Building Bazley's bound for ¹Σ⁺, ³Σ⁺ and ³Π in NeHe¹⁰⁺ at R = 1.25 bohr

Two electrons move in the continuum around fixed nuclei: Ne and He are a distance R apart, where R = 1.25. In atomic units Ĥ = h₁ + h₂ + 1/r₁₂, with h = −∇²/2 − 10/r_Ne − 2/r_He. Energies omit the nuclear repulsion, 20/1.25 = 16. The point group is C∞v, of whose rotations about the z axis only multiples of 45° are used to sort the states. In each of the sectors ¹Σ⁺ (totally symmetric), ³Σ⁺ and ³Π (transforming like x), the levels are E₀ ≤ E₁ ≤ …, with each multiplet counted once. Which configurations carry the lower bound on E₀?

Bounds are rounded outwards (lower ones down, upper ones up). Gaps and percentages come from the printed numbers.

The states of h below −3.6 are counted by the eigenvalues above 1 of its Birman–Schwinger kernel. Expanding that in 1300 Sturmians, with a bound on the rest, shows that eigenvalue number 31 is at most 0.957, so there are only 30: 10×σ + 6×π + 3×δ + φ. Gaussian orbitals |i⟩ approximate those, and 5×σ + 3×π + δ more, marked °, allow for correlation. Bounds on their residuals prove h ≥ Σ eᵢ|i⟩⟨i| − 3.6(1 − P), where P projects on all 43. These are the main ones used below, with their radius about the centre of charge, their mean inverse distance from each kind of centre (which shows where they sit) and their e:

orbital | √⟨r²⟩ | ⟨1/r_Ne⟩ | ⟨1/r_He⟩ | e
1σ | 0.271 | 10.00 | 0.80 | −51.617
2σ | 0.531 | 2.42 | 1.10 | −14.613
1π | 0.577 | 2.51 | 0.78 | −14.050
3σ | 0.723 | 2.53 | 0.64 | −13.779
4σ | 1.1 | 1.13 | 2.37 | −9.254
2π | 1.1 | 1.14 | 0.99 | −7.400
5σ | 1.2 | 1.13 | 0.73 | −6.950
3π | 1.3 | 1.15 | 0.56 | −6.655
6σ | 1.5 | 1.15 | 0.47 | −6.482
7σ | 1.4 | 0.96 | 1.27 | −5.238
8σ | 1.9 | 0.67 | 0.94 | −4.765
5π | 2.0 | 0.67 | 0.60 | −4.245
6π | 2.3 | 0.66 | 0.40 | −3.898
10σ | 2.5 | 0.66 | 0.34 | −3.797
11σ° | 1.1 | 2.19 | 1.03 | −2.062
7π° | 1.2 | 2.04 | 0.69 | −1.027
12σ° | 1.2 | 2.47 | 0.63 | −0.257
9π° | 0.37 | 7.41 | 0.79 | 29.674
15σ° | 0.35 | 17.37 | 0.79 | 44.353

Without repulsion a configuration has its bare energy, the sum of its e. A state with an electron outside P is only known to lie above −51.617 − 3.6 = −55.217, a ceiling on every bound from these orbitals. Bazley's projection restores part of the repulsion: by Cauchy–Schwarz, 1/r₁₂ is at least the operator that is (Q r₁₂ Q)⁻¹ on a set Q of configurations and 0 elsewhere, so that replacement lowers every level. A bound is set either by an eigenvalue of the matrix inside Q or by something left outside. Q starts from the lowest configuration. Each later step adds the lowest one outside if that holds the bound down, and otherwise the one that gains most at that step. The first few give a certificate: with their bare energies D on a diagonal and a rounded matrix M ≥ Q r₁₂ Q, completing squares in D + M⁻¹ − x leaves as many negative ones as there are eigenvalues below x. That is done with the exact M⁻¹ and shown rounded, without terms under 0.0005, and rounding M and x can leave it a little below the table's row for the same configurations. The conclusions use each table's last row, and not these short certificates.

¹Σ⁺ has 15·16/2 (σ⊗σ) + 9·10/2 (π⊗π) + 4·5/2 (δ⊗δ) + 1·2/2 (φ⊗φ) = 176 configurations. From above, 64 correlated Gaussians give −97.1076, which leaves 6.1264 to recover from bare (1σ)².

added to Q | its bare energy | bound set by | E₀ ≥ | recovered
(1σ)² | −51.617 − 51.617 = −103.234 | Q's matrix | −98.662 | 74.6%
1σ 15σ° | −51.617 + 44.353 = −7.264 | Q's matrix | −98.536 | 76.7%
1σ 3σ | −51.617 − 13.779 = −65.396 | Q's matrix | −98.425 | 78.5%
1σ 12σ° | −51.617 − 0.257 = −51.874 | Q's matrix | −98.349 | 79.7%
1σ 2σ | −51.617 − 14.613 = −66.230 | Q's matrix | −98.281 | 80.8%
1σ 6σ | −51.617 − 6.482 = −58.099 | Q's matrix | −98.226 | 81.7%
1σ 10σ | −51.617 − 3.797 = −55.414 | Q's matrix | −98.167 | 82.7%
all 176 |  | Q's matrix | −97.564 | 92.6%

For the first three, with x = −98.455:

rows of M | rows of M⁻¹, to four decimals | diagonal of D + M⁻¹ − x
0.220  −0.038  −0.049 | 4.7938  0.8360  0.4665 | 0.0148
−0.038  0.238  −0.036 | 0.8360  4.3881  0.3502 | 95.5791
−0.049  −0.036  0.568 | 0.4665  0.3502  1.8230 | 34.8820

The quadratic form is about 95.579(v₂ + 0.009v₁ + 0.004v₃)² + 34.881(v₃ + 0.013v₁)² + 0.0013v₁². Outside Q nothing is below 1σ 2σ at −66.230, so E₀ ≥ −98.455, against the table's −98.425.

³Σ⁺ has 15·14/2 (σ⊗σ) + 9·8/2 (π⊗π) + 4·3/2 (δ⊗δ) = 147 configurations. From above, 256 correlated Gaussians give −64.2776, which leaves 1.9524 to recover from bare 1σ 2σ.

added to Q | its bare energy | bound set by | E₀ ≥ | recovered
1σ 2σ | −51.617 − 14.613 = −66.230 | 1σ 3σ | −65.396 | 42.7%
1σ 3σ | −51.617 − 13.779 = −65.396 | Q's matrix | −64.561 | 85.5%
1σ 4σ | −51.617 − 9.254 = −60.871 | Q's matrix | −64.510 | 88.1%
1σ 5σ | −51.617 − 6.950 = −58.567 | Q's matrix | −64.487 | 89.3%
1σ 11σ° | −51.617 − 2.062 = −53.679 | Q's matrix | −64.461 | 90.6%
1σ 7σ | −51.617 − 5.238 = −56.855 | Q's matrix | −64.438 | 91.8%
1σ 8σ | −51.617 − 4.765 = −56.382 | Q's matrix | −64.420 | 92.7%
all 147 |  | Q's matrix | −64.310 | 98.3%

For the first three, with x = −64.516:

rows of M | rows of M⁻¹, to four decimals | diagonal of D + M⁻¹ − x
0.598  −0.042  −0.163 | 1.7482  0.1322  0.2447 | 0.0342
−0.042  0.585  −0.016 | 0.1322  1.7200  0.0418 | 0.8400
−0.163  −0.016  1.173 | 0.2447  0.0418  0.8871 | 4.5321

The quadratic form is about 4.532(v₃ + 0.054v₁ + 0.009v₂)² + 0.840(v₂ + 0.155v₁)² + 0.0009v₁². Outside Q nothing is below 1σ 5σ at −58.567, so E₀ ≥ −64.516, against the table's −64.510.

³Π has 15·9 (σ⊗π) + 9·4 (π⊗δ) + 4·1 (δ⊗φ) = 175 configurations. From above, 128 correlated Gaussians give −63.4592, which leaves 2.2078 to recover from bare 1σ 1π.

added to Q | its bare energy | bound set by | E₀ ≥ | recovered
1σ 1π | −51.617 − 14.050 = −65.667 | Q's matrix | −63.802 | 84.5%
1σ 3π | −51.617 − 6.655 = −58.272 | Q's matrix | −63.753 | 86.7%
1σ 7π° | −51.617 − 1.027 = −52.644 | Q's matrix | −63.718 | 88.3%
1σ 6π | −51.617 − 3.898 = −55.515 | Q's matrix | −63.689 | 89.6%
1σ 2π | −51.617 − 7.400 = −59.017 | Q's matrix | −63.660 | 90.9%
1σ 5π | −51.617 − 4.245 = −55.862 | Q's matrix | −63.638 | 91.9%
1σ 9π° | −51.617 + 29.674 = −21.943 | Q's matrix | −63.616 | 92.9%
all 175 |  | Q's matrix | −63.499 | 98.2%

For the first three, with x = −63.723:

rows of M | rows of M⁻¹, to four decimals | diagonal of D + M⁻¹ − x
0.537  −0.136  −0.081 | 1.9588  0.2569  0.2090 | 0.0148
−0.136  1.164  −0.156 | 0.2569  0.9121  0.1715 | 6.3631
−0.081  −0.156  0.951 | 0.2090  0.1715  1.0975 | 12.1765

The quadratic form is about 12.176(v₃ + 0.017v₁ + 0.014v₂)² + 6.361(v₂ + 0.040v₁)² + 0.0010v₁². Outside Q nothing is below 1σ 2π at −59.017, so E₀ ≥ −63.723, against the table's −63.718.

Taking out of the full Q every configuration with an orbital of one symmetry lowers the bounds by:

orbitals | ¹Σ⁺ | ³Σ⁺ | ³Π
σ | 5.670 (to bare (1σ)²) | 1.920 (to bare 1σ 2σ) | 2.168 (to bare 1σ 1π)
π | 0.199 | 0.025 | 2.168 (to bare 1σ 1π)
δ | 0.001 | under 0.001 | 0.023
φ | under 0.001 | unused | under 0.001

The full bounds took 11 s. In the vector that attains each (uncertified), the slack comes from the projected repulsion and from replacing h by e. Those two parts reach from the unrounded bound up to that vector's own true energy, and so need not add up to the gap to the Gaussians' upper bound. That gap is also given relative to the ionization energy (the ion's ground energy, from a separate trial function, less this level's upper bound: −51.600 + 97.107 = 45.507 for ¹Σ⁺, −51.600 + 64.277 = 12.677 for ³Σ⁺, −51.600 + 63.459 = 11.859 for ³Π).

sector | leading weights | true − projected repulsion | ⟨h₁ + h₂⟩ − bare | gap
¹Σ⁺ | (1σ)² 0.998, 1σ 3σ 0.00053, 1σ 2σ 0.00038 | 6.0062 − 5.5724 = 0.4338 | 0.0382 | 0.4564 (1.0%)
³Σ⁺ | 1σ 2σ 0.960, 1σ 3σ 0.030, 1σ 4σ 0.0062 | 1.8413 − 1.8288 = 0.0125 | 0.0267 | 0.0324 (0.26%)
³Π | 1σ 1π 0.992, 1σ 3π 0.0035, 1σ 2π 0.0022 | 2.1185 − 2.0972 = 0.0213 | 0.0241 | 0.0398 (0.34%)